The order of the low levels of Li₂H₂⁶⁺ (R × 5R/4 rectangle, R = 1.25 bohr)

Two electrons move in the continuum around fixed nuclei: Li(1), Li(2), H(1) and H(2) go round a rectangle, whose side Li(1)–Li(2) is R and whose side Li(2)–H(1) is 5R/4, where R = 1.25. In atomic units Ĥ = h₁ + h₂ + 1/r₁₂, with h = −∇²/2 − 3/r_Li(1) − 3/r_Li(2) − 1/r_H(1) − 1/r_H(2). Energies omit the nuclear repulsion, 1/1.25 + 9/1.25 + 2·3/1.5625 + 2·3/2.001 ≈ 14.839. The point group is C2v, with Li(1) at (0, −0.63, −0.39), Li(2) at (0, 0.63, −0.39), H(1) at (0, 0.63, 1.17) and H(2) at (0, −0.63, 1.17). Levels are numbered 1¹A₁, 2¹A₁, … in each sector. How much of their order can be proved?

Bounds are rounded outwards (lower ones down, upper ones up). Gaps come from the printed numbers.

The states of h below −1.66 are counted by the eigenvalues above 1 of its Birman–Schwinger kernel. Expanding that in 2024 Sturmians, with a bound on the rest, shows that eigenvalue number 28 is at most 0.972, so there are only 27: 11×a₁ + 7×b₂ + 6×b₁ + 3×a₂. Gaussian orbitals |i⟩ approximate those, and 5×a₁ + 2×b₁ + 4×b₂ + a₂ more allow for correlation. Bounds on their residuals prove h ≥ Σ eᵢ|i⟩⟨i| − 1.66(1 − P), where P projects on all 39. These are the main ones used below, with their radius about the centre of charge, their mean inverse distance from each kind of centre (which shows where they sit) and their e:

orbital | √⟨r²⟩ | ⟨1/r_Li(1)⟩ | ⟨1/r_H(1)⟩ | e
1a₁ | 0.831 | 1.88 | 0.59 | −8.550
1b₂ | 0.928 | 2.03 | 0.57 | −7.434
2a₁ | 1.23 | 0.81 | 1.07 | −4.961
1b₁ | 1.26 | 0.90 | 0.57 | −4.327
3a₁ | 1.7 | 0.80 | 0.58 | −3.718
2b₂ | 1.6 | 0.72 | 0.96 | −3.692
4a₁ | 1.4 | 0.99 | 0.55 | −3.597
5a₁ | 1.7 | 0.71 | 0.72 | −3.123

Without repulsion a configuration has its bare energy, the sum of its e. A state with an electron outside P is only known to lie above −8.550 − 1.66 = −10.210, a ceiling on every bound from these orbitals. Bazley's projection restores part of the repulsion: by Cauchy–Schwarz, 1/r₁₂ is at least the operator that is (Q r₁₂ Q)⁻¹ on a set Q of configurations and 0 elsewhere, so that replacement lowers every level. Here Q holds all 1521 products, and the true Ĥ in the same space gives upper bounds (41 s). Each gap is relative to the level's distance below the one-electron ion at −8.547.

level | leading configuration (uncertified) | its bare energy | lower | upper | gap
1¹A₁ | (1a₁)² 94% | −8.550 − 8.550 = −17.100 | −15.899 | −15.842 | 0.78%
1³B₂ | 1a₁ 1b₂ over 99% | −8.550 − 7.434 = −15.984 | −15.179 | −15.162 | 0.26%
1¹B₂ | 1a₁ 1b₂ 97% | −8.550 − 7.434 = −15.984 | −14.336 | −14.173 | 2.9%
2¹A₁ | (1b₂)² 91% | −7.434 − 7.434 = −14.868 | −13.583 | −13.460 | 2.5%
1³A₁ | 1a₁ 2a₁ 98% | −8.550 − 4.961 = −13.511 | −12.811 | −12.796 | 0.35%
3¹A₁ | 1a₁ 2a₁ 94% | −8.550 − 4.961 = −13.511 | −12.722 | −12.682 | 0.97%
1³B₁ | 1a₁ 1b₁ 98% | −8.550 − 4.327 = −12.877 | −12.105 | −12.087 | 0.51%
1¹B₁ | 1a₁ 1b₁ 96% | −8.550 − 4.327 = −12.877 | −11.999 | −11.960 | 1.1%
2¹B₂ | 1b₂ 2a₁ 59% | −7.434 − 4.961 = −12.395 | −11.763 | −11.750 | 0.41%
2³B₂ | 1b₂ 2a₁ 71% | −7.434 − 4.961 = −12.395 | −11.740 | −11.726 | 0.44%
2³A₁ | 1a₁ 3a₁ 96% | −8.550 − 3.718 = −12.268 | −11.598 | −11.581 | 0.56%
3³B₂ | 1a₁ 2b₂ 70% | −8.550 − 3.692 = −12.242 | −11.584 | −11.564 | 0.66%
4¹A₁ | 1a₁ 3a₁ 94% | −8.550 − 3.718 = −12.268 | −11.516 | −11.475 | 1.4%
3¹B₂ | 1a₁ 2b₂ 57% | −8.550 − 3.692 = −12.242 | −11.489 | −11.437 | 1.8%
3³A₁ | 1a₁ 4a₁ 93% | −8.550 − 3.597 = −12.147 | −11.390 | −11.368 | 0.78%
5¹A₁ | 1a₁ 4a₁ 85% | −8.550 − 3.597 = −12.147 | −11.289 | −11.236 | 2.0%
1¹A₂ | 1b₂ 1b₁ 51% | −7.434 − 4.327 = −11.761 | −11.097 | −11.081 | 0.63%
4³A₁ | 1a₁ 5a₁ 95% | −8.550 − 3.123 = −11.673 | −11.070 | −11.049 | 0.84%
1³A₂ | 1b₂ 1b₁ 55% | −7.434 − 4.327 = −11.761 | −11.063 | −11.043 | 0.80%

The same calculation puts every other level at −11.029 or above, so exactly 10·1 + 9·3 = 37 states lie lower, counting each level's spin and spatial degeneracy. The proved order is 1¹A₁ < 1³B₂ < 1¹B₂ < 2¹A₁ < 1³A₁ < 3¹A₁ < 1³B₁ < 1¹B₁ < 2¹B₂ < 2³B₂ < {2³A₁, 3³B₂} < {4¹A₁, 3¹B₂} < 3³A₁ < 5¹A₁ < 1¹A₂ < {4³A₁, 1³A₂}, with overlapping enclosures in braces. Repulsion puts 3³B₂ below 4¹A₁, although 1a₁ 2b₂ starts 0.026 above 1a₁ 3a₁.

Separate Temple–Lehmann bounds with correlated Gaussians narrow 1¹A₁ to [−15.8459291, −15.8459036], 1³B₂ to [−15.16340711, −15.16339882], 1¹B₂ to [−14.1859747, −14.1859451], 2¹A₁ to [−13.4703, −13.4689] and 3¹A₁ to [−12.6903, −12.6866].

Where one configuration makes up at least half of both a triplet and a singlet of the same symmetry, the best of these enclosures test Hund's rule. The means are those of the pure configuration in each spin:

configuration | levels | ⟨r₁₂⟩ | ⟨1/r₁₂⟩ | singlet − triplet | lower level
1a₁ 1b₂ | 1³B₂, 1¹B₂ | 1.34, 0.703 | 0.826, 1.93 | [0.97742412, 0.97746201] | triplet
1a₁ 2a₁ | 1³A₁, 3¹A₁ | 1.56, 1.45 | 0.736, 0.874 | [0.1057, 0.1244] | triplet
1a₁ 1b₁ | 1³B₁, 1¹B₁ | 1.43, 1.29 | 0.816, 0.991 | [0.088, 0.145] | triplet
1b₂ 2a₁ | 2³B₂, 2¹B₂ | 1.57, 1.55 | 0.733, 0.807 | [−0.037, −0.010] | singlet
1a₁ 3a₁ | 2³A₁, 4¹A₁ | 1.67, 1.61 | 0.707, 0.839 | [0.065, 0.123] | triplet
1a₁ 2b₂ | 3³B₂, 3¹B₂ | 1.79, 1.78 | 0.649, 0.713 | [0.075, 0.147] | triplet
1a₁ 4a₁ | 3³A₁, 5¹A₁ | 1.47, 1.41 | 0.828, 1.02 | [0.079, 0.154] | triplet
1b₂ 1b₁ | 1³A₂, 1¹A₂ | 1.42, 1.40 | 0.822, 0.900 | [−0.054, −0.018] | singlet